Diffusion coefficient of a lattice gas whose particles have two internal states

Each site of an infinite chain is empty (0) or holds one particle, in state X or Y. Strings of adjacent sites change at these rates:
X0 ⇌ 0X: 4 both ways
XY ⇌ YX: 2 both ways
X0 ⇌ 0Y: 1/4 both ways
0X ⇌ Y0: 1/4 both ways
In equilibrium the sites are independent, and 0, X, Y have probabilities 1/3, 1/3, 1/3. Particles are conserved, so there is no gap: if nothing else is conserved, hydrodynamics predicts that a wave of small wave number k relaxes at the rate Dk². Bound the Green–Kubo coefficient D.

Bounds are rounded outwards (lower ones down, upper ones up). Percentages come from the printed bounds, and the one after “at least” is rounded down.

The density is 2/3, and the particle number's variance per site is χ = 2/9. By the Varadhan–Spohn formula, Dχ is the infimum of ΣPc(d + δG)². The sum is over the forward moves, of probability P, rate c and particle displacement d, and δG is the change in any weighted count G of local patterns. G = 0 gives Dχ ≤ (1/9)(4) + (1/9)(1/4) + (1/9)(1/4) = 1/2, so D ≤ 9/4.

Upper bounds. Let N count a pattern, with * for any site. Scaling one count optimally removes b²/A, where b = ΣPc·d·δG and A = ΣPc·δG². For G = N(XY) − N(YX), the flux Pc splits by (d, δG), apart from (0, 0), as (−1, −1): 1/162, (−1, 0): 5/324, (−1, 1): 1/162, (0, −2): 2/81, (0, −1): 8/81, (1, −1): 1/162, (1, 0): 23/108, (1, 1): 11/54, (1, 2): 4/81. The distinct gains from a pattern of up to 3 sites that contains no 0, alone or less its mirror image:
G | b | A | D ≤
N(XY) | 4/27 | 23/81 | 1.903
N(XXY) | 4/81 | 86/729 | 2.157
N(XY) − N(YX) | 8/27 | 50/81 | 1.610
N(XXY) − N(YXX) | 8/81 | 128/729 | 2.000
Together, N(XY) − N(YX) and N(X*Y) − N(Y*X) have A = [[50,−25], [−25,52]]/81 and b = (8/27, 0). The weights −A⁻¹b = (−0.632, −24/79) remove b·A⁻¹b, and give D ≤ 1.408.

Lower bounds. Take other reversible rates a, of either sign, on the same moves, such that forward minus backward rates in a window equal h(window less its last site) − h(window less its first). Then ΣPa·δG = 0 for every G, and Cauchy–Schwarz gives Dχ ≥ (ΣPad)²/Σ(Pa²/c).
With each rule padded to 2 sites, take a = 5 for X0→0X, 5 for XY→YX, 1 for X0→0Y, −1 for 0X→Y0. Then h = 6[X] + [Y], where brackets test a pattern. So Dχ ≥ (7/9)²/(107/36), and D ≥ 98/107.
With each rule padded to 4 sites, take a = 31 for 0X00→00X0, 26 for 0X0X→00XX, 25 for 0X0Y→00XY, 26 for XX00→X0X0, 21 for XX0X→X0XX, 20 for XX0Y→X0XY, 25 for YX00→Y0X0, 20 for YX0X→Y0XX, 19 for YX0Y→Y0XY, 19 for 0XY0→0YX0, 20 for 0XYX→0YXX, 19 for 0XYY→0YXY, 20 for XXY0→XYX0, 21 for XXYX→XYXX, 20 for XXYY→XYXY, 19 for YXY0→YYX0, 20 for YXYX→YYXX, 19 for YXYY→YYXY, 4 for 0X00→00Y0, 7 for 0X0X→00YX, 7 for 0X0Y→00YY, 1 for XX00→X0Y0, 4 for XX0X→X0YX, 4 for XX0Y→X0YY, 1 for YX00→Y0Y0, 4 for YX0X→Y0YX, 4 for YX0Y→Y0YY, −4 for 00X0→0Y00, −1 for 00XX→0Y0X, −1 for 00XY→0Y0Y, −7 for X0X0→XY00, −4 for X0XX→XY0X, −4 for X0XY→XY0Y, −7 for Y0X0→YY00, −4 for Y0XX→YY0X, −4 for Y0XY→YY0Y. Then h = 35[*X*] − 8[*XX] − 9[*XY] + 4[*Y*] + 3[*YX] + 3[*YY] + 2[X*X] + 3[X*Y] − 8[XX*] + 6[XXX] + 6[XXY] + 3[XY*] − 6[XYX] − 6[XYY] + 3[Y*X] + 3[Y*Y] − 9[YX*] + 6[YXX] + 6[YXY] + 3[YY*] − 6[YYX] − 6[YYY]. So Dχ ≥ (95/27)²/(5965/108), and D ≥ 1.008.

Optimizing over all patterns, or all such rates, within a window:
sites | independent choices of a | D ≥ | D ≤ | seconds
2 | 2 | 0.9166 | 1.610 | <0.01
3 | 2 | 0.9166 | 1.392 | 0.01
4 | 8 | 1.009 | 1.292 | 0.09
5 | 16 | 1.021 | 1.243 | 1
6 | 54 | 1.069 | – | 0.6

So 1.069 ≤ D ≤ 1.243, a width of 14% of the upper bound. The uncorrelated estimate G = 0 is too high by at least 81%. With the same rates at other densities (a on 5 sites, G on 4):
density | bound from G = 0 | D ≥ | D ≤
2/11 | 2.250 | 1.950 | 2.012
2/5 | 2.250 | 1.557 | 1.704
6/7 | 2.250 | 0.5963 | 0.9698
18/19 | 2.250 | 0.3805 | 0.8085